Exactly solvable pieces for the mixed-spin (3/2, 5/2) Heisenberg model on a bond-depleted triangular lattice, J = (1/2, 1/2, 1/3, −1)

Spins 3/2 (A sites) and 5/2 (B and C sites) sit on an infinite triangular lattice with 1/12 of its bonds removed. Its 2D cell has four sites (A, B, C1, C2), and C1(1,0) is C1 shifted by (1,0) cells. Each cell's eleven bonds form four symmetry classes:
class 1, J₁ = 1/2: A–C1, A–C1(1,0), A–C2, A–C2(1,0) (making one-dimensional strands)
class 2, J₂ = 1/2: B–C1, B–C1(1,0), B–C2(0,−1), B–C2(1,−1) (making one-dimensional strands)
class 3, J₃ = 1/3: A–B, A–B(0,1) (making chains)
class 4, J₄ = −1: C1–C2 (making dimers)
H = Σ J Sᵢ·Sⱼ counts each bond once, with ħ = 1. Bound the ground-state energy per site, e.

Decimal bounds are rounded outwards (lower ones down, upper ones up). Gaps and percentages come from the printed numbers.

Let cₖ be the mean of ⟨S·S⟩ over class k. The classes have 1, 1, 1/2 and 1/4 bonds per site, so e = (1/2)c₁ + (1/2)c₂ + (1/6)c₃ − (1/4)c₄. An operator inequality on a small piece, averaged over its symmetry copies, constrains c₁, c₂, c₃ and c₄ in any state. Minimizing e under such constraints gives a lower bound. A piece's sites are numbered as listed, and a sum of spins shares its letter with its quantum number.

Single bonds allow −21/4 ≤ c₁, c₃ ≤ 15/4 for spins 3/2 and 5/2 and −35/4 ≤ c₂, c₄ ≤ 25/4 for spins 5/2 and 5/2, so e ≥ −151/16, with the optimum c = (−21/4, −35/4, −21/4, 25/4).

Stars.
(a) On the four-arm star {A, C1, C2, C1(1,0), C2(1,0)}, K = S₂+S₃+S₄+S₅ and T = S₁+K give S₁·K = (1/2)T(T+1) − (1/2)K(K+1) − 15/8, with minimum −33/2 at (K, T) = (10, 17/2) (next −15 at (9, 15/2), then −27/2 at (8, 13/2)). Its four bonds of class 1 give 4c₁ ≥ −33/2, which the last optimum's −21 violates.
(b) On the four-arm star {B, C1, C1(1,0), C2(0,−1), C2(1,−1)}, K = S₂+S₃+S₄+S₅ and T = S₁+K give S₁·K = (1/2)T(T+1) − (1/2)K(K+1) − 35/8, with minimum −55/2 at (K, T) = (10, 15/2) (next −25 at (9, 13/2), then −45/2 at (8, 11/2)). Its four bonds of class 2 give 4c₂ ≥ −55/2, which the last optimum's −35 violates.
(c) On the six-arm star {A, B, C1, C2, B(0,1), C1(1,0), C2(1,0)}, K = S₂+…+S₇ and T = S₁+K give S₁·K = (1/2)T(T+1) − (1/2)K(K+1) − 15/8, with minimum −24 at (K, T) = (15, 27/2) (next −45/2 at (14, 25/2), then −21 at (13, 23/2)). Its bonds 1–3, 1–4, 1–6, 1–7 (class 1) and 1–2, 1–5 (class 3) give 4c₁ + 2c₃ ≥ −24, which the last optimum's −63/2 violates.
By c₄ ≤ 25/4, (a), (b) and (c), e = (1/4)(−c₄) + (1/24)(4c₁) + (1/8)(4c₂) + (1/12)(4c₁ + 2c₃) ≥ −25/16 − 11/16 − 55/16 − 2 = −123/16, now at c = (−33/8, −55/8, −15/4, 25/4).

Simplices.
(d) On the triangle {A, B, C1}, T = S₁+S₂+S₃ gives S₁·S₂ + S₁·S₃ + S₂·S₃ = (1/2)T(T+1) − 85/8, with minimum −41/4 at T = 1/2 (next −35/4 at 3/2, then −25/4 at 5/2). Its bonds 1–3 (class 1), 2–3 (class 2) and 1–2 (class 3) give c₁ + c₂ + c₃ ≥ −41/4, which the last optimum's −59/4 violates.
By c₄ ≤ 25/4, (a), (b) and (d), e = (1/4)(−c₄) + (1/12)(4c₁) + (1/12)(4c₂) + (1/6)(c₁ + c₂ + c₃) ≥ −25/16 − 11/8 − 55/24 − 41/24 = −111/16, now at c = (−33/8, −55/8, 3/4, 25/4).

Complete multipartite pieces gain nothing, as c = (−33/8, −55/8, 3/4, 25/4) still satisfies all 4 inequalities kept for these pieces, which aren't listed here.

Pieces with weighted inner bonds.
(e) On the bow tie {C1, A, B, A(−1,0), B(−1,0)}, K = S₂+S₃, L = S₄+S₅, M = K+L and T = S₁+M give 8S₁·M + 5S₄·S₅ + 5S₂·S₃ = 4T(T+1) − 4M(M+1) + (5/2)L(L+1) + (5/2)K(K+1) − 195/2, with minimum −285/2 at (K, L, M, T) = (3, 3, 6, 7/2), (3, 4, 7, 9/2) and (4, 4, 8, 11/2) (next −275/2 at (2, 3, 5, 5/2) and (2, 4, 6, 7/2)), up to swapping like groups of sites. Its bonds 1–2, 1–4 (class 1), 1–3, 1–5 (class 2) and 2–3, 4–5 (class 3), counted with their weights, give 16c₁ + 16c₂ + 10c₃ ≥ −285/2, which the last optimum's −337/2 violates.
By c₄ ≤ 25/4, (a), (b) and (e), e = (1/4)(−c₄) + (7/120)(4c₁) + (7/120)(4c₂) + (1/60)(16c₁ + 16c₂ + 10c₃) ≥ −25/16 − 77/80 − 77/48 − 19/8 = −1561/240, now at c = (−33/8, −55/8, 67/20, 25/4).

Trial states give upper bounds.
Put C1 and C2 down and A and B up in every cell. Then 4 of 4, 4 of 4, 0 of 2 and 0 of 1 bonds are antiparallel, so c = (−15/4, −25/4, 15/4, 25/4) and e ≤ −95/16 = −5.9375.
On each antiparallel bond, with i up and j down, now apply exp(−2iθ SˣᵢSʸⱼ), and write s = sin θ, u = cos θ. These gates commute, and a partner of spin S shortens a site's mean spin by u^(2S). Summing 2S over a site's partners gives m = 20 (A, B) and 16 (C1, C2). With g = uᵐ⁻¹, a gated bond's ⟨S·S⟩ is multiplied by gᵢgⱼ + s(gᵢ + gⱼ), and any other's by u^(2S) for each partner that its ends don't share:
  c₁ = −(15/4)u³⁴ − (15/4)su¹⁵ − (15/4)su¹⁹
  c₂ = −(25/4)u³⁴ − (25/4)su¹⁵ − (25/4)su¹⁹
  c₃ = (15/4)u²⁰
  c₄ = (25/4)u²⁰
At s = 0.05, c ≈ (−3.960880, −6.601466, 3.657298, 6.095496) and e ≤ −6.1954.

Each row keeps the pieces above it, except in the last column. Gaps run from the exact fractions above to the −6.1954 of the gated state, relative to its magnitude.
pieces added | inequalities kept for these pieces (the strongest for each left side) | e ≥ | gap | e ≥ from these and single bonds
single bonds | 8 | −9.4375 | 52% | −9.4375
stars | 22 | −7.6875 | 24% | −7.6875
simplices | 2 | −6.9375 | 12% | −7.9375
complete multipartite pieces | 4 | −6.9375 | 12% | −8.4375
pieces with weighted inner bonds | 439 | −6.5042 | 5.0% | −6.5417
The last column also rests on:
  2c₁ + 2c₂ ≥ −24, from equal weights on the square {A, B, C1, C1(1,0)} (opposite corners first)
  40c₁ + 6c₄ ≥ −255/2, from weights 10 (1–2, 1–3, 1–4, 1–5) and 3 (2–3, 4–5) on the bow tie {A, C1, C2, C1(1,0), C2(1,0)}
  20c₁ + 36c₂ + 18c₃ ≥ −270, from weights 9 (1–2, 1–3, 1–4, 1–5, 1–6, 1–7) and 5 (2–3, 2–4, 5–6, 5–7) on the 7-site piece {B, A, C1, C1(1,0), A(0,−1), C2(0,−1), C2(1,−1)}
  for simplices, e = (1/3)c₁ + (1/3)c₂ + (1/4)(−c₄) + (1/6)(c₁ + c₂ + c₃) ≥ −7/4 − 35/12 − 25/16 − 41/24 = −127/16
  for complete multipartite pieces, e = (1/6)c₃ + (1/4)(−c₄) + (1/4)(2c₁ + 2c₂) ≥ −7/8 − 25/16 − 6 = −135/16
  for pieces with weighted inner bonds, e = (1/12)(−c₃) + (17/60)(−c₄) + (1/180)(40c₁ + 6c₄) + (1/72)(20c₁ + 36c₂ + 18c₃) ≥ −5/16 − 85/48 − 17/24 − 15/4 = −157/24
Of the inequalities kept in all rows together, 459 aren't printed above, as no bound in the table needs them.

So −6.5042 ≤ e ≤ −6.1954. The gated state leaves slack 0.1545 in c₄ ≤ 25/4, 0.6565 in (a), 1.0941 in (b) and 10.0754 in (e). Multiplied by 1/4, 7/120, 7/120 and 1/60, that is 13%, 12%, 21% and 54% of the gap of 0.3088. With e ≤ −6.1954, single bonds and the lettered inequalities force −4.125 ≤ c₁ ≤ −2.801; −6.875 ≤ c₂ ≤ −5.551; c₃ ≥ 1.232; c₄ ≥ 5.014.